Charge transfer with five strictly correlated electrons on 10 sites of a square lattice

A finite lattice model has five electrons, at most one per site. The sites are A (1,0), B (0,1), C (1,1), D (2,1), E (0,2), F (1,2), G (2,2), H (0,3), J (1,3), K (2,3):

    A
  B C D
  E F G
  H J K

The gate-screened pair energy 120(1/r − 1/√(r² + 4)) is rounded to w = 66, 36, 18, 14, 8, 7, 6 at squared distances r² = 1, 2, 4, 5, 8, 9, 10. For 0 ≤ x ≤ 0.7 the mean occupations are ρ = A 0.3, B 0.4, C 0.6, D 0.3 + x, E 0.7 − x, F 1 − x, G 0.5, H 0.4, J 0.5, K 0.3 + x. A plan is a mixture of configurations (lists of occupied sites) with these means, and V(x) is the least mean repulsion of any plan.

The pair energies are
   B  C  D  E  F  G  H  J  K
A 36 66 36 14 18 14  6  7  6
B    66 18 66 36 14 18 14  8
C       66 36 66 36 14 18 14
D          14 36 66  8 14 18
E             66 18 66 36 14
F                66 36 66 36
G                   14 36 66
H                      66 18
J                         66

Lower bounds. For a potential u on the sites, let c be the least of repulsion minus summed u over the 252 configurations. Averaging over a plan gives V(x) ≥ c + Σ u_i ρ_i(x), a line of slope u_D + u_K − u_E − u_F. Each u below is optimal at the stated x, and a configuration that attains c is in brackets.
1. At x = 0, u = (0, 56, 108, 28, 108, 163, 57, 28, 54, 3) has c = 258 − 304 = −46 (ABFGH) and Σuρ = 401.8 − 240x, so V ≥ 355.8 − 240x.
2. At x = 0.7, u = (16, 30, 110, 92, 22, 120, 128, 0, 80, 82) has c = 248 − 340 = −92 (ABDFK) and Σuρ = 374.4 + 32x, so V ≥ 282.4 + 32x.
3. Lines 1 and 2 cross at x ≈ 0.27, where u = (0, 31, 111, 59, 57, 163, 111, 3, 83, 57) has c = 307 − 388 = −81 (ABFGJ) and Σuρ = 414.9 − 104x, so V ≥ 333.9 − 104x.
4. Lines 1 and 3 cross at x ≈ 0.16, where u = (0, 31, 111, 32, 57, 163, 58, 3, 55, 3) has c = 281 − 281 = 0 (ABDFJ) and Σuρ = 350.1 − 185x, so V ≥ 350.1 − 185x.
5. Lines 2 and 3 cross at x ≈ 0.38, where u = (14, 28, 108, 73, 30, 136, 127, 0, 80, 73) has c = 307 − 385 = −78 (ABFGJ) and Σuρ = 384.5 − 20x, so V ≥ 306.5 − 20x.
6. Lines 1 and 4 cross at x ≈ 0.10, where u = (0, 30, 108, 30, 59, 163, 59, 3, 52, 3) has c = 258 − 255 = 3 (ABFGH) and Σuρ = 347.7 − 189x, so V ≥ 350.7 − 189x.
7. Lines 3 and 5 cross at x ≈ 0.33, where u = (14, 40, 120, 73, 52, 158, 127, 0, 80, 73) has c = 307 − 419 = −112 (ABFGJ) and Σuρ = 433.9 − 64x, so V ≥ 321.9 − 64x.
8. Lines 2 and 5 cross at x ≈ 0.46, where u = (16, 30, 110, 80, 30, 136, 132, 0, 80, 78) has c = 248 − 340 = −92 (ABDFK) and Σuρ = 393.2 − 8x, so V ≥ 301.2 − 8x.
9. Lines 5 and 8 cross at x ≈ 0.44, where u = (16, 30, 110, 75, 30, 136, 127, 0, 80, 73) has c = 248 − 330 = −82 (ABDFK) and Σuρ = 387.7 − 18x, so V ≥ 305.7 − 18x.
10. Lines 2 and 8 cross at x = 0.47, where u = (16, 30, 110, 92, 22, 124, 132, 0, 80, 82) has c = 248 − 344 = −96 (ABDFK) and Σuρ = 380.4 + 28x, so V ≥ 284.4 + 28x.

Upper bounds. At both ends, and wherever the highest line changes, a plan attains it:
x = 0: 0.3 CEFGJ + 0.2 ADEFJ + 0.2 BCFHK + 0.1 ABFGH + 0.1 BDEFK + 0.1 CEFGH costs 0.3·444 + 0.2·307 + 0.2·312 + 0.1·258 + 0.1·312 + 0.1·418 = 355.8.
Lines 1 and 6, x = 5.1/51 = 0.1: 0.3 BDFHK + 0.3 CEFGJ + 0.1 ACEFK + 0.1 ACEGJ + 0.1 ADEFJ + 0.1 BCFGH costs 0.3·232 + 0.3·444 + 0.1·336 + 0.1·281 + 0.1·307 + 0.1·366 = 331.8.
Lines 6 and 4, x = 0.6/4 = 0.15: 0.3 BDFHK + 0.25 CEFGJ + 0.15 ACEGJ + 0.1 CDEFK + 0.05 ABFGJ + 0.05 ACFHK + 0.05 ADEFJ + 0.05 BCFGH costs 0.3·232 + 0.25·444 + 0.15·281 + 0.1·366 + 0.05·307 + 0.05·280 + 0.05·307 + 0.05·366 = 322.35.
Lines 4 and 3, x = 16.2/81 = 0.2: 0.3 BDFHK + 0.2 ACEGJ + 0.2 CEFGJ + 0.1 ABFGJ + 0.1 CDEFK + 0.1 CDFHK costs 0.3·232 + 0.2·281 + 0.2·444 + 0.1·307 + 0.1·366 + 0.1·312 = 313.1.
Lines 3 and 7, x = 12/40 = 0.3: 0.3 ACEGJ + 0.2 BDFHK + 0.2 CDFHK + 0.1 BDFGJ + 0.1 BDFJK + 0.1 CEFGK costs 0.3·281 + 0.2·232 + 0.2·312 + 0.1·366 + 0.1·312 + 0.1·418 = 302.7.
Lines 7 and 5, x = 15.4/44 = 0.35: 0.25 CDFHK + 0.2 ACEGJ + 0.15 BDFHK + 0.1 ABFGK + 0.1 BDFJK + 0.1 CDEGJ + 0.05 BDFGJ + 0.05 CEGJK costs 0.25·312 + 0.2·281 + 0.15·232 + 0.1·300 + 0.1·312 + 0.1·340 + 0.05·366 + 0.05·340 = 299.5.
Lines 5 and 9, x = 0.8/2 = 0.4: 0.2 CDEGJ + 0.2 CDFHK + 0.1 ABFGK + 0.1 ACEGJ + 0.1 ADFHK + 0.1 BCGJK + 0.1 BDFHK + 0.1 BDFJK costs 0.2·340 + 0.2·312 + 0.1·300 + 0.1·281 + 0.1·218 + 0.1·338 + 0.1·232 + 0.1·312 = 298.5.
Lines 9 and 8, x = 4.5/10 = 0.45: 0.25 CDEGJ + 0.2 ADFHK + 0.2 BCGJK + 0.15 CDFHK + 0.05 ABDFK + 0.05 ABFGK + 0.05 BDFHK + 0.05 BDFJK costs 0.25·340 + 0.2·218 + 0.2·338 + 0.15·312 + 0.05·248 + 0.05·300 + 0.05·232 + 0.05·312 = 297.6.
Lines 8 and 10, x = 16.8/36 = 7/15: 7/30 ADFHK + 7/30 BCGJK + 7/30 CDEGJ + 2/15 CDFHK + 1/15 ABDFK + 1/30 BDFGK + 1/30 BDFHK + 1/30 BDFJK costs (7/30)·218 + (7/30)·338 + (7/30)·340 + (2/15)·312 + (1/15)·248 + (1/30)·364 + (1/30)·232 + (1/30)·312 = 4462/15.
Lines 10 and 2, x = 2/4 = 0.5: 0.2 ADFHK + 0.2 BCGJK + 0.2 CDEGJ + 0.2 CDFHK + 0.1 ABDFK + 0.1 BDGJK costs 0.2·218 + 0.2·338 + 0.2·340 + 0.2·312 + 0.1·248 + 0.1·320 = 298.4.
x = 0.7: 0.2 ADFHK + 0.2 BCDJK + 0.2 CDGHK + 0.2 CDGJK + 0.1 ABDFK + 0.1 BDGJK costs 0.2·218 + 0.2·302 + 0.2·320 + 0.2·400 + 0.1·248 + 0.1·320 = 304.8.
Mixing neighbouring plans attains it in between, so V is exact throughout. Its greatest sag below its end-to-end chord is 31.24, and relative to that the largest gap was 47% with 2 lines, 14% with 3 or 4, 3.4% with 5 or 6, 0.84% with 7 and 0.38% with 8 or 9.

At a kink two potentials are optimal, so their difference stops a combination of counts n from fluctuating:
x | slope | in every optimal plan
0.1 | −240 → −189 | 2n(DG) − 2n(J) − 25n(H) − 26n(B) − 49n(E) = −49, and also n(BE) = 1
0.15 | −189 → −185 | 3n(CJ) + 2n(D) + n(B) − n(G) − 2n(E) = 3
0.2 | −185 → −104 | 54n(K) + 53n(G) + 28n(J) + 27n(D) = 81, and also n(DG) = 1
0.3 | −104 → −64 | 21n(GK) + 19n(AD) + 14n(BC) + 2n(HJ) = 56, and also n(ADEF) = 2
0.35 | −64 → −20 | 11n(EF) + 6n(BC) = 17
0.4 | −20 → −18 | n(ABCD) = 2
0.45 | −18 → −8 | n(DGK) = 2
7/15 | −8 → 28 | 3n(D) + n(K) − 2n(E) − 3n(F) = 1
0.5 | 28 → 32 | n(FG) = 1
For any bias b between −185 and −104, V(x) − bx is least at x = 0.2.